Inner projections for two anyons with statistics parameter 1/2 in a trap, with Lorentzian repulsion

Two anyons in a plane gain the phase exp(iπα), α = 1/2, on exchange, and their wavefunction vanishes at contact. They have H = ½(p₁² + p₂² + r₁² + r₂²) + V in oscillator units, with V = 5/(1 + r²) at distance r. E is the lowest level with relative angular momentum −2 + α and an unexcited centre of mass.

Bounds are rounded outwards (lower ones down, upper ones up). Gaps come from the printed numbers.

Write the state as f(r) times the free r^(3/2) exp(−r²/4). On f, H = 7/2 + K + V, and means ⟨…⟩ have the weight r⁴ exp(−r²/2). Here Krᵏ = k rᵏ − k(k + 3) rᵏ⁻², so Kr² = −10 + 2r² and Kr³ = −18r + 3r³. Its levels are 0, 2, 4, … ⟨Krᵏ⟩ = 0 and ⟨r⟩ = μ = (8/3)√(2/π) ≈ 2.127692 give ⟨r²⟩ = 5, ⟨r³⟩ = 6μ, ⟨r⁴⟩ = 35, ⟨r⁵⟩ = 48μ, ⟨r⁶⟩ = 315, ⟨r⁷⟩ = 480μ and ⟨r⁸⟩ = 3465.

Schwarz's inequality gives V ≥ |g⟩⟨g|/⟨g²/V⟩ for any g. Choosing g = (K − ε)f makes this weaker repulsion solvable: it lifts as many of K's levels above ε as the quadratic form G = ⟨fg⟩ + ⟨g²/V⟩ has negative directions. Try f = 1, with Kf = 0 and 1/V = (1 + r²)/5:
⟨(1 + r²)f²⟩ = ⟨1 + r²⟩ = 1 + 5 = 6.
So G = (6/5)ε² − ε, negative from 0 to 0.833. Hence E − 7/2 ≥ 0.833.

At ε = 0.959, one level must be lifted:
f = 1 + 0.23r² − 0.026r³
g = −3.259 + 0.468r + 0.23943r² − 0.053066r³
⟨fg⟩ ≈ ⟨−3.259 + 0.468r − 0.51014r² + 0.139308r³ + 0.0429009r⁴ − 0.0184304r⁵ + 0.00137972r⁶⟩ ≈ −2.98165
⟨g²/V⟩ ≈ ⟨2.12422 − 0.610085r + 1.8559r² − 0.496087r³ − 0.266785r⁴ + 0.108916r⁵ + 0.00209459r⁶ − 0.00508224r⁷ + 0.0005632r⁸⟩ ≈ 2.97939.
G ≈ −0.00226 < 0, so E − 7/2 ≥ 0.959. Bazley's projection on 1, 2, 4, 8 and 16 of K's eigenfunctions gives 0.833, 0.939, 0.9601, 0.96259 and 0.9627603.

Building f from the first n of 1, r², r³, …, with Rayleigh–Ritz in the same, encloses E − 7/2. Gaps are relative to V's shift of this level, about 0.963.
n | lower | upper | gap | time
2 | 0.939 | 0.970 | 3.2% | 7 ms
3 | 0.9597 | 0.9633 | 0.37% | 40 ms
4 | 0.96242 | 0.96280 | 0.039% | 10 ms
6 | 0.9627627 | 0.9627652 | 0.00026% | 20 ms
8 | 0.9627636 | 0.9627651 | 0.00016% | 30 ms
12 | 0.9627649696 | 0.9627649741 | 4.7×10⁻⁷% | 60 ms
So 4.4627649696 ≤ E ≤ 4.4627649741.